Sturmian bounds for H₈⁷⁺ as a piece of the triangular lattice

Nuclei 1–8, each of charge 1, are fixed in the xy plane at (0,1), (2,1), (3,0), (3,2), (4,1), (5,0), (5,2) and (6,1), with x in units of 0.4 and y in units of 0.4√3. An electron in ℝ³, at distances r₁, …, r₈ from them, has H = −½Δ − 1/r₁ − … − 1/r₈ in atomic units. We enclose its ground energy E.

Bounds are rounded outwards (lower ones down, upper ones up), and the ratios Mv/v up for E's lower bound and down for its upper one. Gaps and percentages of −E come from the printed bounds.

The point group C₂v makes the sites within {3,4} and {6,7} equivalent. The table gives the distances Rᵢⱼ, the potential of the other charges Zⱼ, and ⟨H⟩ (rounded up) in each nucleus's own 1s orbital. Distances, overlaps and matrices are shown rounded, but used unrounded.
site | to 1 | to 2 | to 3 | to 4 | to 5 | to 6 | to 7 | to 8 | Σ Zⱼ/Rᵢⱼ | 1s energy
1 | 0 | 0.8 | 1.39 | 1.39 | 1.6 | 2.12 | 2.12 | 2.4 | 4.68 | −4.38
2 | 0.8 | 0 | 0.8 | 0.8 | 0.8 | 1.39 | 1.39 | 1.6 | 7.07 | −5.46
3 | 1.39 | 0.8 | 0 | 1.39 | 0.8 | 0.8 | 1.6 | 1.39 | 6.54 | −5.28
5 | 1.6 | 0.8 | 0.8 | 0.8 | 0 | 0.8 | 0.8 | 0.8 | 8.13 | −5.83
6 | 2.12 | 1.39 | 0.8 | 1.6 | 0.8 | 0 | 1.39 | 0.8 | 6.29 | −5.12
8 | 2.4 | 1.6 | 1.39 | 1.39 | 0.8 | 0.8 | 0.8 | 0 | 6.24 | −5.07
Site 5 gives E ≤ −5.83, and merging all 8 units of charge gives E ≥ −32.

In the inner product of −½Δ + k²/2, k/rᵢ = Σₙ Pᵢₙ/n, where Pᵢₙ projects on the n² Sturmians of shell n about site i (hydrogen orbitals, all with exponent k). So H ≥ −k²/2 exactly when K = Σ ZᵢPᵢₙ/n is at most k (Birman–Schwinger). Past shell N, replacing 1/n by 1/(N+1) raises K and gives a lower bound on E, while replacing it by 0 gives an upper bound. As Σₙ Pᵢₙ = 1, either leaves a finite matrix.

For N = 1, K ≤ 4 + ½Σ ZᵢPᵢ₁, and that sum's nonzero eigenvalues are those of Mᵢⱼ = S(Rᵢⱼ)Zⱼ, with the overlap S(R) = (1+kR)e^(−kR). For a positive v, the top one lies between the least and greatest (Mv)ᵢ/vᵢ (Collatz–Wielandt). At k = 4.8, S(0.8) = 0.104, S(1.39) = 0.0099, S(1.6) = 0.0040 and the rest are under 0.0005. Here are M, with its columns summed over equivalent sites, and a v:
M | 1 | 2 | 3,4 | 5 | 6,7 | 8 | v | Mv/v
1 | 1 | 0.104 | 0.020 | 0.004 | 0.001 | <0.001 | 1 | 1.133
2 | 0.104 | 1 | 0.208 | 0.104 | 0.020 | 0.004 | 1 | 1.544
3 | 0.010 | 0.104 | 1.010 | 0.104 | 0.108 | 0.010 | 1 | 1.450
5 | 0.004 | 0.104 | 0.208 | 1 | 0.208 | 0.104 | 2 | 1.315
6 | <0.001 | 0.010 | 0.108 | 0.104 | 1.010 | 0.104 | 1 | 1.441
8 | <0.001 | 0.004 | 0.020 | 0.104 | 0.208 | 1 | 1 | 1.441
So K ≤ 4 + 1.544/2 ≤ 4.8, and E ≥ −11.52.
For the upper bound, K ≥ Σ ZᵢPᵢ₁. At k = 2.6, S(0.8) = 0.385, S(1.39) = 0.125, S(1.6) = 0.081, S(2.12) = 0.026 and S(2.4) = 0.014. Here are M, with its columns summed over equivalent sites, and a v:
M | 1 | 2 | 3,4 | 5 | 6,7 | 8 | v | Mv/v
1 | 1 | 0.385 | 0.251 | 0.081 | 0.053 | 0.014 | 1 | 3.430
2 | 0.385 | 1 | 0.770 | 0.385 | 0.251 | 0.081 | 3 | 2.742
3 | 0.125 | 0.385 | 1.125 | 0.385 | 0.465 | 0.125 | 3 | 2.655
5 | 0.081 | 0.385 | 0.770 | 1 | 0.770 | 0.385 | 4 | 2.751
6 | 0.026 | 0.125 | 0.465 | 0.385 | 1.125 | 0.385 | 3 | 2.622
8 | 0.014 | 0.081 | 0.251 | 0.385 | 0.770 | 1 | 3 | 2.618
So K reaches 2.618 ≥ 2.6, and E ≤ −3.38.

More shells, with k tuned, give these bounds in interval arithmetic. Only functions invariant under C₂v are needed, as the ground state is positive.
N | functions | tail 8/(N+1) | lower | upper | gap/(−E) | time
1 | 6 | 4 | −11.2 | −3.4 | 101% | 70 ms
2 | 20 | 8/3 | −8.26 | −5.64 | 34% | 50 ms
3 | 48 | 2 | −7.83 | −6.98 | 11% | 50 ms
4 | 92 | 8/5 | −7.74 | −7.49 | 3.2% | 70 ms
6 | 248 | 8/7 | −7.709 | −7.673 | 0.47% | 0.2 s
8 | 520 | 8/9 | −7.704 | −7.690 | 0.18% | 0.5 s
12 | 1540 | 8/13 | −7.7005 | −7.6963 | 0.055% | 5.1 s
13 | 1918 | 4/7 | −7.7002 | −7.6968 | 0.044% | 6.9 s
From N = 8 to 13 the gap falls like N^−2.9. The upper bound passes site 5's −5.83 by N = 3. An uncertified Ritz calculation in 380 Gaussians gives −7.6986.

A cut only misprices the weight beyond it. Here, uncertified, are the N = 13 trial state's weights ⟨Pᵢₙ⟩ in percent, the Gaussians' ⟨1/rᵢ⟩ = −∂E/∂Zᵢ, and the same derivative of the N = 2 lower bound.
site | n=1 | 2 | 3 | 4 | 5 | 6 | n>6 | ⟨1/rᵢ⟩ | at N=2
1 | 1.3 | 8.2 | 24.1 | 33.0 | 21.3 | 7.1 | 5.0 | 0.689 | 1.01
2 | 21.8 | 38.4 | 29.3 | 8.0 | 1.5 | 0.4 | 0.6 | 1.32 | 1.48
3 | 17.2 | 38.2 | 32.5 | 9.3 | 1.6 | 0.5 | 0.7 | 1.24 | 1.43
5 | 51.9 | 39.1 | 8.0 | 0.3 | 0.3 | 0.1 | 0.3 | 1.85 | 2.06
6 | 13.3 | 34.3 | 35.1 | 13.3 | 2.4 | 0.7 | 0.9 | 1.15 | 1.39
8 | 12.2 | 32.6 | 35.2 | 14.9 | 3.2 | 0.9 | 1.0 | 1.11 | 1.39
So ⟨−½Δ⟩ ≈ −7.699 + 0.689 + 1.32 + 2×1.24 + 1.85 + 2×1.15 + 1.11 ≈ 2.1. Cutting only some sites from 8 shells to 2 drops the lower bound from −7.704 to −7.917 for {1} (2.8% of −E), −7.803 for {6,7} (1.3%), −7.772 for {3,4} (0.88%), −7.761 for {8} (0.74%), −7.734 for {2} (0.39%) and −7.709 for {5} (0.065%).

Multiplying every length by t, at N = 8, with the nuclear repulsion U ≥ 25.88/t:
t | E | gap/(−E) | E + U at least
0.25 | [−18.1920, −18.1849] | 0.039% | 85.3
0.5 | [−12.3680, −12.3594] | 0.070% | 39.3
0.75 | [−9.461, −9.450] | 0.12% | 25.0
1 | [−7.704, −7.690] | 0.18% | 18.1
1.25 | [−6.521, −6.505] | 0.25% | 14.1
1.5 | [−5.667, −5.649] | 0.32% | 11.5
2 | [−4.515, −4.489] | 0.58% | 8.42
E rises with t (Lieb–Simon), so each row's lower bound holds out to the next, starting from −32 at t = 0. That keeps E + U above hydrogen's −0.5 for all t ≤ 2.